First stop band for sound in a laminate of four layers

Longitudinal waves cross an infinite laminate of period 1, obeying −(p u′)′ = λ w u with λ = (2πν)². Its layers have thicknesses d = 0.2, 0.3, 0.4 and 0.1, moduli p = 5, 50, 50 and 2, and densities w = 1, 2, 8 and 5. Bound the frequencies ν₁ and ν₂ at the edges of the first gap.

Bounds are rounded outwards (lower ones down, upper ones up). Percentages come from the printed numbers, and those after “at least” are rounded down.

The edges are the two lowest antiperiodic eigenvalues λⱼ = 1/xⱼ, and by Hadamard's theorem the period's transfer matrix has (2 + tr T)/4 = Π(1 − λxⱼ). A layer with r = d/p, m = wd and φ² = λrm multiplies (u, pu′) by [[cos φ, r sin φ/φ], [−λm sin φ/φ, cos φ]]. The running product T is a power series with exact rational coefficients, shown here cut short and rounded:

through layer | r | m | T₁₁ | T₁₂ | T₂₁ | T₂₂
1 | 0.04 | 0.2 | 1 − 0.004λ + 2.6667×10⁻⁶λ² | 0.04 − 5.3333×10⁻⁵λ | −0.2λ + 0.00026667λ² | 1 − 0.004λ + 2.6667×10⁻⁶λ²
2 | 0.006 | 0.6 | 1 − 0.007λ + 1.2727×10⁻⁵λ² | 0.046 − 0.00015293λ | −0.8λ + 0.0033867λ² | 1 − 0.0298λ + 5.6807×10⁻⁵λ²
3 | 0.008 | 3.2 | 1 − 0.0262λ + 0.00018403λ² | 0.054 − 0.0010143λ | −4λ + 0.04968λ² | 1 − 0.1898λ + 0.0015830λ²
4 | 0.05 | 0.5 | 1 − 0.2387λ + 0.0038549λ² | 0.104 − 0.0113876λ | −4.5λ + 0.11486λ² | 1 − 0.2293λ + 0.0046012λ²

The full, unrounded product has
(2 + tr T)/4 ≈ 1 − 0.117 λ + 0.002114019 λ² − 1.514992×10⁻⁵ λ³ + 5.844968×10⁻⁸ λ⁴ − 1.409442×10⁻¹⁰ λ⁵ + …

The xⱼ are the Green's operator's eigenvalues, all positive, and Newton's identities give its traces sₙ = Σ xⱼⁿ:
s₁ = Σr Σm/4 = 0.104×4.5/4 = 0.117
s₂ ≈ 0.117 s₁ − 0.002114019 × 2 ≈ 0.009460962
s₃ ≈ 0.117 s₂ − 0.002114019 s₁ + 1.514992×10⁻⁵ × 3 ≈ 0.0009050421
s₄ ≈ 0.117 s₃ − 0.002114019 s₂ + 1.514992×10⁻⁵ s₁ − 5.844968×10⁻⁸ × 4 ≈ 8.742801×10⁻⁵
s₅ ≈ 0.117 s₄ − 0.002114019 s₃ + 1.514992×10⁻⁵ s₂ − 5.844968×10⁻⁸ s₁ + 1.409442×10⁻¹⁰ × 5 ≈ 8.453000×10⁻⁶

Since x₁ ≤ s₁, ν₁ ≥ 0.465 (Lyapunov, Krein). The ratio sₙ/sₙ₋₁ bounds x₁ from below, being a weighted mean of the xⱼ. Likewise the roots of (s₃ − xs₂)(s₅ − xs₄) = (s₄ − xs₃)² are Ritz values, and bound x₁ and x₂ from below. From these s₂ to s₅, x² − 0.105253x + 0.000827625 ≈ 0, so x₁ ≥ 0.096693 and x₂ ≥ 0.00855. Each leaves less of s₅ for the other: x₁⁵ + x₂⁵ ≤ s₅, with x₂ ≤ x₁, gives x₁ ≤ 0.096695 and x₂ ≤ 0.0148. The exact traces confirm all four. Without rounding, in terms of ν = 1/(2π√x), and ending at other traces, against a true gap of about 1.0996 (uncertified, from the roots of 2 + tr T):

last trace | ν₁ | ν₂ | share of the gap proved
1 | ≥ 0.465 | ≥ 0.658 | none
2 | [0.510, 0.560] | ≥ 0.684 | 11.3%
3 | [0.5117, 0.5146] | ≥ 0.904 | 35.4%
4 | [0.51181, 0.51193] | [1.12, 2.24] | 55.3%
5 | [0.5118223, 0.5118252] | [1.35, 1.73] | 76.2%
6 | [0.5118226, 0.5118228] | [1.49, 1.64] | 89.0%
7 | [0.5118226, 0.5118227] | [1.565, 1.620] | 95.8%
8 | [0.5118226, 0.5118227] | [1.595, 1.614] | 98.5%
9 | [0.5118226, 0.5118227] | [1.6061, 1.6123] | 99.5%

Nine traces take 23 ms and forbid 0.5118227 < ν < 1.6061, a band 103% as wide as its central frequency. By their upper bounds, the two edges supply at least 82% and 8.3% of s₁, and 99% and 0.10% of s₃. The travel time is Σ√(rm) ≈ 0.0894 + 0.0600 + 0.160 + 0.158, so Bragg's condition gives ν ≈ 1.07, inside the gap.